Temple's inequality for Rydberg atoms with blockade on a star with three arms

The bonds ⟨ij⟩ are 1–2, 1–3, 1–4. Each atom is 0 or 1 (excited, at energy δ), and bonded atoms are never both excited. Each allowed flip has amplitude −g. Enclose the lowest eigenvalue E₀ for
  (a) g = 1; δ = 2
  (b) g = 3; δ = 2

Bounds on energies and overlaps are rounded outwards (lower ones down, upper ones up). Percentages come from the rounded numbers as printed.

(a) No off-diagonal element is positive, so by Perron–Frobenius some ground state is nonnegative and has every symmetry. Up to the site permutations (2 3 4) and (2 3), the amplitudes (with their weights) are ψ₁ on 0000 (1), ψ₂ on 1000 (1), ψ₃ on 0100 (3), ψ₄ on 0110 (3), ψ₅ on 0111 (1). The weight w counts the configurations that share an amplitude. H is symmetric for the squared norm Σ wψ², and ⟨H⟩ = Σ wψ(Hψ)/Σ wψ². On the amplitudes, H acts as
  (Hψ)₁ = −ψ₂ − 3ψ₃
  (Hψ)₂ = −ψ₁ + 2ψ₂
  (Hψ)₃ = −ψ₁ + 2ψ₃ − 2ψ₄
  (Hψ)₄ = −2ψ₃ + 4ψ₄ − ψ₅
  (Hψ)₅ = −3ψ₄ + 6ψ₅

Delete row and column 1. What is left maps (1, 4, 3, 2) to (2, 2, 2, 3), so none of its levels is below the smallest entry-by-entry ratio of the second vector to the first (Barta). By interlacing, the second level of these equations is at least β = 1/2. Then ⟨(H − E₀)(H − β)⟩ ≥ 0 gives E₀ ≥ ⟨H⟩ − σ²/(β − ⟨H⟩), for a state of variance σ² with ⟨H⟩ < β (Temple), while E₀ ≤ ⟨H⟩.

ψ = (4, 1, 2, 1, 0) has Hψ = (−7, −2, −2, 0, −3), and
  ⟨ψ|ψ⟩ = 16 + 1 + 12 + 3 = 32
  ⟨ψ|Hψ⟩ = −28 − 2 − 12 = −42
  ⟨Hψ|Hψ⟩ = 49 + 4 + 12 + 9 = 74
So ⟨H⟩ = −42/32 = −21/16 = −1.3125 and σ² = 74/32 − (42/32)² ≈ 0.5898. In terms of the three sums, Temple's bound is (β⟨ψ|Hψ⟩ − ⟨Hψ|Hψ⟩)/(β⟨ψ|ψ⟩ − ⟨ψ|Hψ⟩), so E₀ ≥ [(1/2)·(−42) − 74]/[(1/2)·32 + 42] = −95/58 ≥ −1.6380.

ψ = (13, 4, 5, 2, 1) has Hψ = (−19, −5, −7, −3, 0), and
  ⟨ψ|ψ⟩ = 169 + 16 + 75 + 12 + 1 = 273
  ⟨ψ|Hψ⟩ = −247 − 20 − 105 − 18 = −390
  ⟨Hψ|Hψ⟩ = 361 + 25 + 147 + 27 = 560
So ⟨H⟩ = −390/273 = −10/7 ≤ −1.4285 and σ² = 560/273 − (390/273)² ≈ 0.0105. Then E₀ ≥ [(1/2)·(−390) − 560]/[(1/2)·273 + 390] = −1510/1053 ≥ −1.4340. This state's squared overlap with the ground state is at least (β − ⟨H⟩)/(β − E₀) (Eckart), and so by the lower bound at least 0.997.

Hence −1.4340 ≤ E₀ ≤ −1.4285, a gap of 0.39% of the trial energy's depth below the best unsymmetrized configuration (at 0). Numerically (uncertified) E₀ ≈ −1.43027, so the lower bound has 68% of the slack.

(b) Now
  (Hψ)₁ = −3ψ₂ − 9ψ₃
  (Hψ)₂ = −3ψ₁ + 2ψ₂
  (Hψ)₃ = −3ψ₁ + 2ψ₃ − 6ψ₄
  (Hψ)₄ = −6ψ₃ + 4ψ₄ − 3ψ₅
  (Hψ)₅ = −9ψ₄ + 6ψ₅

Delete row and column 3. What is left maps (4, 3, 1, 2) to (−9, −6, −2, 3), so β = −9/4.

ψ = (4, 1, 3, 2, 1) has Hψ = (−30, −10, −18, −13, −12), and
  ⟨ψ|ψ⟩ = 16 + 1 + 27 + 12 + 1 = 57
  ⟨ψ|Hψ⟩ = −120 − 10 − 162 − 78 − 12 = −382
  ⟨Hψ|Hψ⟩ = 900 + 100 + 972 + 507 + 144 = 2623
So ⟨H⟩ = −382/57 ≤ −6.7017 and σ² = 2623/57 − (382/57)² ≈ 1.1040. Then E₀ ≥ [−(9/4)·(−382) − 2623]/[−(9/4)·57 + 382] = −7054/1015 ≥ −6.9498.

ψ = (15, 5, 10, 7, 5) has Hψ = (−105, −35, −67, −47, −33), and
  ⟨ψ|ψ⟩ = 225 + 25 + 300 + 147 + 25 = 722
  ⟨ψ|Hψ⟩ = −1575 − 175 − 2010 − 987 − 165 = −4912
  ⟨Hψ|Hψ⟩ = 11025 + 1225 + 13467 + 6627 + 1089 = 33433
So ⟨H⟩ = −4912/722 = −2456/361 ≤ −6.8033 and σ² = 33433/722 − (4912/722)² ≈ 0.0209. Then E₀ ≥ [−(9/4)·(−4912) − 33433]/[−(9/4)·722 + 4912] ≥ −6.8080. This state's squared overlap with the ground state is at least 0.998.

Hence −6.8080 ≤ E₀ ≤ −6.8033, a gap of 0.069% of the trial energy's depth below the best unsymmetrized configuration (at 0). Numerically E₀ ≈ −6.80646, so the upper bound has 67% of the slack.